Which of P, Q, G, T1 and T2 are needed: 8 electrons in 7 orbitals of the molecule [F][Ga]([Cl])[Cl] with its F–Ga bond stretched to 2.05 Å

The molecule Cl₂FGa (SMILES [F][Ga]([Cl])[Cl], with its heavy atoms numbered from the left), with its F–Ga bond stretched from 1.77 to 2.05 Å. Bond lengths in Å: Ga–Cl3, Ga–Cl4 2.08. We keep 8 electrons in 7 atom-centred combinations of RHF/def2-SVP orbitals, and freeze the other 66. They are 1 = sp(Ga→Cl3), 2 = sp(Cl3→Ga), 3 = sp(Ga→Cl4), 4 = sp(Cl4→Ga), 5 = sp(F→Ga), 6 = sp(Ga→F), 7 = p(F).

H = Σ h_pq E_pq + ½ Σ (pq|rs)(E_pq E_rs − δ_qr E_ps), where E_pq = a_p†a_q + b_p†b_q, and a and b annihilate up and down electrons. Our bounds are for this finite model, defined by these rounded integrals, with h_pq = h_qp, (pq|rs) = (qp|rs) = (rs|pq) and all others zero. Repulsion integrals under 6 were replaced by their mean field. All energies are in millihartree.
h11 = −2174, h22 = −2376, h33 = −2174, h44 = −2376, h55 = −4048, h66 = −2367, h77 = −3578, h12 = −374, h13 = −70, h14 = 10, h15 = 21, h16 = −153, h17 = 9, h23 = 10, h24 = −15, h25 = 3, h26 = −2, h27 = 15, h34 = −374, h35 = 21, h36 = −153, h37 = −9, h45 = 3, h46 = −2, h47 = −15, h56 = −272
(11|11) = 399, (11|22) = 360, (11|33) = 306, (11|44) = 234, (11|55) = 236, (11|66) = 305, (11|77) = 214, (22|22) = 685, (22|33) = 234, (22|44) = 177, (22|55) = 183, (22|66) = 241, (22|77) = 170, (33|33) = 399, (33|44) = 360, (33|55) = 236, (33|66) = 305, (33|77) = 214, (44|44) = 685, (44|55) = 183, (44|66) = 241, (44|77) = 170, (55|55) = 1046, (55|66) = 373, (55|77) = 827, (66|66) = 381, (66|77) = 323, (77|77) = 885
(12|12) = 15, (13|13) = 26, (16|16) = 30, (34|34) = 15, (36|36) = 30, (56|56) = 13, (57|57) = 79, (67|67) = 6
(11|12) = 38, (11|13) = 21, (11|16) = 22, (11|23) = −8, (11|26) = −6, (11|34) = 9, (11|36) = −14, (11|56) = 6, (22|12) = 35, (22|13) = 10, (22|16) = 16, (22|17) = 7, (22|23) = −19, (22|26) = −16, (22|36) = −25, (22|46) = 9, (33|12) = 9, (33|13) = 21, (33|14) = −8, (33|16) = −14, (33|34) = 38, (33|36) = 22, (33|46) = −6, (33|56) = 6, (44|13) = 10, (44|14) = −19, (44|16) = −25, (44|26) = 9, (44|34) = 35, (44|36) = 16, (44|37) = −7, (44|46) = −16, (55|13) = −23, (55|14) = 7, (55|15) = −13, (55|16) = 23, (55|17) = 7, (55|23) = 7, (55|27) = −10, (55|35) = −13, (55|36) = 23, (55|37) = −7, (55|47) = 10, (55|56) = 10, (66|12) = 9, (66|13) = −12, (66|16) = 26, (66|34) = 9, (66|36) = 26, (66|56) = 28, (77|13) = −22, (77|14) = 6, (77|15) = −11, (77|16) = 18, (77|17) = 11, (77|23) = 6, (77|27) = −13, (77|35) = −11, (77|36) = 18, (77|37) = −11, (77|47) = 13
(13|16) = −13, (13|36) = −13, (16|36) = −7, (16|57) = −8, (16|67) = −6, (36|57) = 8, (36|67) = 6

We want the energy E of the lowest singlet to within 0.4. In which order should the standard conditions be added, and which make others redundant? The variational 2-RDM (two-electron reduced density matrix) lower bound, or bootstrap, is a semidefinite program. Its unknowns are the one- and two-body moments (expectation values), and it minimizes ⟨H⟩ under conditions that the true state meets. The moments that it finds, the minimizer, need not be those of any state. They can be taken real, and averaged over spin rotations. They obey the sum rules ⟨N⟩ = 8, ⟨E_pq N⟩ = 8⟨E_pq⟩ and ⟨S²⟩ = 0, with ⟨b_p†a_q S₊⟩ = 0 since S₊ = Σ a_p†b_p annihilates a singlet. The usual conditions are ⟨O†O⟩ ≥ 0 for every O that removes two electrons (the P condition), adds two (Q) or moves one (G), and each splits into a singlet and a triplet block by the spin of O. We start with Q alone. We leave aside doublet T2, which is by far the largest block. At each step we try several further conditions, and keep the cheapest that meets the target, or else the cheapest that gains at least two thirds as much as the best.

For orbital 1, say, α1 = a1†a1, β1 = b1†b1, α1′ = 1 − α1, n1 = E11, m1 = 2 − n1, q1 = n1 − 1, S1 is its spin, and s1 and d1 project on single and double occupation. A configuration lists the number of electrons in each orbital. The upper bound comes from a trial state, here the lowest singlet eigenvector, at −15979.176. Its main configurations, with their weights rounded down, are 0202202 14.6%, 0211202 13.9%, 1102202 13.9%, 1111202 12.6%, 0202112 7.3%, 0211112 6.6%. Numbers are computed in floating point unless they are called proved. Proved bounds are rounded outwards. Unproved energies and gains can be off by 1 in their last digit, as we round them so that they add up. Working uses the printed numbers, an expectation value given without working uses the unrounded moments, and a 0 may be a small number rounded.

Step 1. Q alone gives −16612.312, which leaves a gap of 633.136. We show a few of the moments, rounded, in units of 10⁻³. We mostly pick ones that differ a lot from the trial state's, or that a test below depends on.
moment | meaning | trial state | minimizer
s1 | sp(Ga→Cl3) singly occupied | 451 | 1175
s3 | sp(Ga→Cl4) singly occupied | 451 | 1175
E31 | an electron from sp(Ga→Cl3) to sp(Ga→Cl4) | 78 | 508
E61 | an electron from sp(Ga→Cl3) to sp(Ga→F) | 99 | −99
E21m1 | an electron from sp(Ga→Cl3) to sp(Cl3→Ga), times holes in sp(Ga→Cl3) | 644 | 209
E12E43 | electrons from sp(Cl3→Ga) to sp(Ga→Cl3) and from sp(Ga→Cl4) to sp(Cl4→Ga) | 783 | 1741
E61E36 | electrons from sp(Ga→Cl3) to sp(Ga→F) and from sp(Ga→F) to sp(Ga→Cl4) | −3 | 1305
Against the trial state, the minimizer changes the terms of H that move no electrons by −221.69. Among the others, it saves most on moving an electron from sp(Ga→Cl3) to sp(Ga→Cl4) (−153.93), then an electron from sp(Ga→Cl3) to sp(Ga→F) (−104.21), then an electron from sp(Ga→Cl4) to sp(Ga→F) (−104.21).

To find the numbered tests, we scan thousands of simple inequalities at the minimizer, and pick a few that it breaks, favouring short ones with a large estimated gain.

(1) This tests the amplitude for moving an electron from sp(Ga→Cl3) to sp(Cl3→Ga) with the P operators u = a1b1, v = a1b2 and w = a3b3.
⟨u†u⟩ = ⟨α1β1⟩ = −350, which is already impossible
⟨v†v⟩ = ⟨α1β2⟩ = −78, which is already impossible
⟨w†w⟩ = ⟨α3β3⟩ = −350, which is already impossible
⟨u†v⟩ = ⟨b2†b1α1⟩ = 427
⟨u†w⟩ = ⟨a3†b3†b1a1⟩ = 173
⟨v†w⟩ = ⟨a3†b3†b2a1⟩ = −104
For O = u − v − w, ⟨O†O⟩ = −350 + (−78) + (−350) − 2(427) − 2(173) + 2(−104) = −2186, which is impossible. The trial state gives 124.

(2) This tests the amplitude for moving an electron from sp(Ga→Cl3) to sp(Ga→Cl4) with the G operators u = b1†a3, v = b2†a4 and w = b6†a6.
⟨u†u⟩ = ⟨β1′α3⟩ = ⟨α3 − β1α3⟩ = 238 − 340 = −102, which is already impossible
⟨v†v⟩ = ⟨β2′α4⟩ = ⟨α4 − β2α4⟩ = 621 − 468 = 153
⟨w†w⟩ = ⟨α6β6′⟩ = ⟨α6 − α6β6⟩ = 438 − (−22) = 460
⟨u†v⟩ = ⟨−a4†b1†b2a3⟩ = −509
⟨u†w⟩ = ⟨−a3†b6†b1a6⟩ = −518
⟨v†w⟩ = ⟨−a4†b6†b2a6⟩ = −265
For O = u + v + w, ⟨O†O⟩ = −102 + 153 + 460 + 2(−509) + 2(−518) + 2(−265) = −2073, which is impossible. The trial state gives 175.

Erdahl's T1 condition is ⟨O†O + OO†⟩ ≥ 0 for any sum O of products of three annihilators. The three-body terms cancel. T2 is like T1, but for products of a creator followed by two annihilators. Doublet or quartet limits O to that spin.
A condition's cost is its number of Lagrange multipliers: one for an equation or inequality, and r(r + 1)/2 for each spin block with r rows, which makes 3724 for P, Q and G. Its least eigenvalue is that of its matrix at the current minimizer, in the moments' units, with a row for each distinct product of operators. Its gain is the rise in the bound when we add it and solve again.
condition | cost | least eigenvalue | gain
singlet P | 406 | −1394 | 579.194
triplet P | 231 | −499 | 100.560
singlet G | 1225 | −3856 | 628.483
triplet G | 1225 | −2277 | 621.263
doublet T1 | 6328 | −1413 | 629.963
quartet T1 | 630 | −500 | 101.671
quartet T2 | 10878 | −2284 | 630.615
We keep singlet P, and the gap falls to 53.942.

Step 2.
moment | meaning | trial state | minimizer
m7 | holes in p(F) | 27 | 127
n6m7 | electrons in sp(Ga→F) times holes in p(F) | 6 | 183
E61 | an electron from sp(Ga→Cl3) to sp(Ga→F) | 99 | 119
E17n6 | an electron from p(F) to sp(Ga→Cl3), times electrons in sp(Ga→F) | −36 | −247
E61E36 | electrons from sp(Ga→Cl3) to sp(Ga→F) and from sp(Ga→F) to sp(Ga→Cl4) | −3 | 265

(3) This tests the amplitude for moving an electron from p(F) to sp(Ga→Cl3) with the T2 operators u = a1†a5a6, v = a3†a5a6 and w = a7†a5a6, writing (u,v) for ⟨u†v + vu†⟩.
(u,u) = ⟨α1′α5α6 + α1α5′α6′⟩ = ⟨α6 + α1α5′ − α1α6 − α5′α6⟩ = 200 + 53 − 65 − 174 = 14
(v,v) = ⟨α3′α5α6 + α3α5′α6′⟩ = ⟨α6 + α3α5′ − α3α6 − α5′α6⟩ = 200 + 53 − 65 − 174 = 14
(w,w) = ⟨α5α6α7′ + α5′α6′α7⟩ = ⟨α5′ − α5′α6 − α5′α7′ + α6α7′⟩ = 189 − 174 − 0 + 56 = 71
(u,v) = ⟨a3†a1α5′ − a3†a1α6⟩ = −41 − (−81) = 40
(u,w) = ⟨a1†a7α5′ − a1†a7α6⟩ = 0 − (−79) = 79
(v,w) = ⟨a3†a7α5′ − a3†a7α6⟩ = 0 − 79 = −79
For O = u − v − w, (O,O) = 14 + 14 + 71 − 2(40) − 2(79) + 2(−79) = −297, which is impossible. The trial state gives 19.

(4) This tests the amplitude for moving an electron from p(F) to sp(Ga→Cl3) with the T1 operators u = a5a6a7, v = a1a5a6 and w = a1a3a5.
(u,u) = ⟨α5α6α7 + α5′α6′α7′⟩ = ⟨α6 − α5′α6 + α5′α7′ − α6α7′⟩ = 200 − 174 + 0 − 56 = −30, which is already impossible
(v,v) = ⟨α1α5α6 + α1′α5′α6′⟩ = ⟨α5′ − α1α5′ + α1α6 − α5′α6⟩ = 189 − 53 + 65 − 174 = 27
(w,w) = ⟨α1α3α5 + α1′α3′α5′⟩ = ⟨α5′ + α1α3 − α1α5′ − α3α5′⟩ = 189 + 66 − 53 − 53 = 149
(u,v) = ⟨−a1†a7α5′ + a1†a7α6⟩ = −0 + (−79) = −79
(u,w) = ⟨a6†a7†a3a1⟩ = 50
(v,w) = ⟨−a6†a3α1 + a6†a3α5′⟩ = −(−40) + 36 = 76
For O = 3u + 2v − w, (O,O) = 9(−30) + 4(27) + 149 + 12(−79) − 6(50) − 4(76) = −1565, which is impossible. The trial state gives 160.

condition | cost | least eigenvalue | gain
triplet P | 231 | −192 | 36.641
singlet G | 1225 | −406 | 50.629
triplet G | 1225 | −98 | 43.094
doublet T1 | 6328 | −231 | 51.833
quartet T1 | 630 | −201 | 40.718
quartet T2 | 10878 | −294 | 52.569
We keep triplet P, and the gap falls to 17.301.

Step 3.
moment | meaning | trial state | minimizer
d6 | sp(Ga→F) doubly occupied | 15 | 13
q1q3 | excess electrons in sp(Ga→Cl3) times excess electrons in sp(Ga→Cl4) | 166 | 95
S1·S2 | spin correlation of sp(Ga→Cl3) and sp(Cl3→Ga) | −324 | −350
S5·S6 | spin correlation of sp(F→Ga) and sp(Ga→F) | −230 | −252
E65 | an electron from sp(F→Ga) to sp(Ga→F) | 727 | 737

(5) This tests the amplitude for moving an electron from sp(F→Ga) to sp(Ga→F) with the G operators u = b5†a6 and v = b6†a6.
⟨u†u⟩ = ⟨β5′α6⟩ = 7
⟨v†v⟩ = ⟨α6β6′⟩ = ⟨α6 − α6β6⟩ = 184 − 13 = 171
⟨u†v⟩ = ⟨−b6†b5α6⟩ = −41
For O = 4u + v, ⟨O†O⟩ = 16(7) + 171 + 8(−41) = −45, which is impossible. The trial state gives 15.6.

(6) This tests the amplitude for moving two electrons from sp(Cl3→Ga) and sp(Ga→Cl4) to sp(Cl4→Ga) and sp(Ga→F) with the T1 operators u = a1a2a3, v = a1a3a4 and w = a1a4a6.
(u,u) = ⟨α1α2α3 + α1′α2′α3′⟩ = ⟨1 − α1 − α2 − α3 + α1α2 + α1α3 + α2α3⟩ = 4
(v,v) = ⟨α1α3α4 + α1′α3′α4′⟩ = ⟨1 − α1 − α3 − α4 + α1α3 + α1α4 + α3α4⟩ = 4
(w,w) = ⟨α1α4α6 + α1′α4′α6′⟩ = ⟨1 − α1 − α4 − α6 + α1α4 + α1α6 + α4α6⟩ = 213
(u,v) = ⟨a4†a2 − a4†a2α1 − a4†a2α3⟩ = 0
(u,w) = ⟨a4†a6†a3a2⟩ = −29
(v,w) = ⟨a6†a3 − a6†a3α1 − a6†a3α4⟩ = 27
For O = 4u − 4v + w, (O,O) = 16(4) + 16(4) + 213 − 32(0) + 8(−29) − 8(27) = −107, which is impossible. The trial state gives 153.

condition | cost | least eigenvalue | gain
singlet G | 1225 | −56 | 13.988
triplet G | 1225 | −7.1 | 6.507
doublet T1 | 6328 | −19 | 15.193
quartet T1 | 630 | −14 | 4.077
quartet T2 | 10878 | −22 | 15.945
We keep singlet G, and the gap falls to 3.313.

Step 4. The unit is now 10⁻⁴.
moment | meaning | trial state | minimizer
S1·S3 | spin correlation of sp(Ga→Cl3) and sp(Ga→Cl4) | −6 | 62
S1·S6 | spin correlation of sp(Ga→Cl3) and sp(Ga→F) | −23 | 41
S5·S6 | spin correlation of sp(F→Ga) and sp(Ga→F) | −2296 | −2328
E62 | an electron from sp(Cl3→Ga) to sp(Ga→F) | 593 | 606
E65 | an electron from sp(F→Ga) to sp(Ga→F) | 7266 | 7275
Against the trial state, the minimizer changes the terms of H that move no electrons by −0.59. Among the others, it saves most on moving an electron from sp(F→Ga) to sp(Ga→F) (−0.51), then an electron from sp(Ga→Cl3) to sp(Ga→F) (−0.38), then an electron from sp(Ga→Cl4) to sp(Ga→F) (−0.38).

(7) This tests the amplitude for moving an electron from sp(Cl3→Ga) to sp(Ga→F) with the T2 operators u = b6†a5a6, v = b6†a2a5 and w = b6†a4a5.
(u,u) = ⟨α5α6β6′ + α5′α6′β6⟩ = ⟨α6 − α5′α6 + α5′β6 − α6β6⟩ = 51
(v,v) = ⟨α2α5β6′ + α2′α5′β6⟩ = ⟨α2 − α2α5′ − α2β6 + α5′β6⟩ = 4746
(w,w) = ⟨α4α5β6′ + α4′α5′β6⟩ = ⟨α4 − α4α5′ − α4β6 + α5′β6⟩ = 4746
(u,v) = ⟨−a6†a2 + a6†a2α5′ + a6†a2β6⟩ = −362
(u,w) = ⟨−a6†a4 + a6†a4α5′ + a6†a4β6⟩ = −362
(v,w) = ⟨a4†a2 − a4†a2α5′ − a4†a2β6⟩ = −316
For O = 12u + v + w, (O,O) = 144(51) + 4746 + 4746 + 24(−362) + 24(−362) + 2(−316) = −1172, which is impossible. The trial state gives 654.

(8) This tests the amplitude for moving an electron from sp(F→Ga) to sp(Ga→F) with the G operators u = b5†a6, v = b6†a6 and w = b7†a1.
⟨u†u⟩ = ⟨β5′α6⟩ = 126
⟨v†v⟩ = ⟨α6β6′⟩ = ⟨α6 − α6β6⟩ = 1755 − 152 = 1603
⟨w†w⟩ = ⟨α1β7′⟩ = 39
⟨u†v⟩ = ⟨−b6†b5α6⟩ = −456
⟨u†w⟩ = ⟨−a6†b7†b5a1⟩ = 16
⟨v†w⟩ = ⟨−a1†b6†b7a6⟩ = −8
For O = 7u + 2v − 2w, ⟨O†O⟩ = 49(126) + 4(1603) + 4(39) + 28(−456) − 28(16) − 8(−8) = −410, which is impossible. The trial state gives 470.

condition | cost | least eigenvalue | gain
triplet G | 1225 | −54 | 1.464
doublet T1 | 6328 | −45 | 2.845
quartet T1 | 630 | −8.5 | 0.503
quartet T2 | 10878 | −67 | 2.928
We keep quartet T2, and the gap falls to 0.385.

That meets the target. Have later blocks made earlier ones redundant? We try without each, as long as one of P, Q and G stays whole to keep the moments bounded.
without | cost saved | gap
singlet Q | 406 | 2.222
triplet Q | 231 | 0.786
singlet P | 406 | 0.482
triplet P | 231 | 0.385
singlet G | 1225 | 1.356
quartet T2 | 10878 | 3.313
We drop triplet P, the most costly that the target can spare.

without | cost saved | gap
singlet P | 406 | 0.482
singlet G | 1225 | 1.373
quartet T2 | 10878 | 3.313
The target needs each of these.

T2′ extends T2 by letting each of its two squares add its own single annihilators, on any of the same orbitals, to O.
We are left with singlet Q, triplet Q, singlet P, singlet G and quartet T2, which cost 13146 and leave 0.385. For comparison, P, Q and G leave 1.849, and all nine blocks leave 0.277. Adding all of T2′ to those, at a cost of 74781, would leave 0.011.

For the conditions that we kept, the Lagrange multipliers write H as a constant plus terms with nonnegative expectation values (a sum-of-squares certificate, too long to print). Rounding them and the trial state, checking in exact arithmetic and rounding the result outwards proves −15979.561 ≤ E ≤ −15979.175.
Evaluating the certificate in the trial state shows where the remaining gap is, rounded so as to add up: 0.039 in singlet Q, 0.041 in triplet Q, 0.009 in singlet P, 0.056 in singlet G and 0.240 in quartet T2.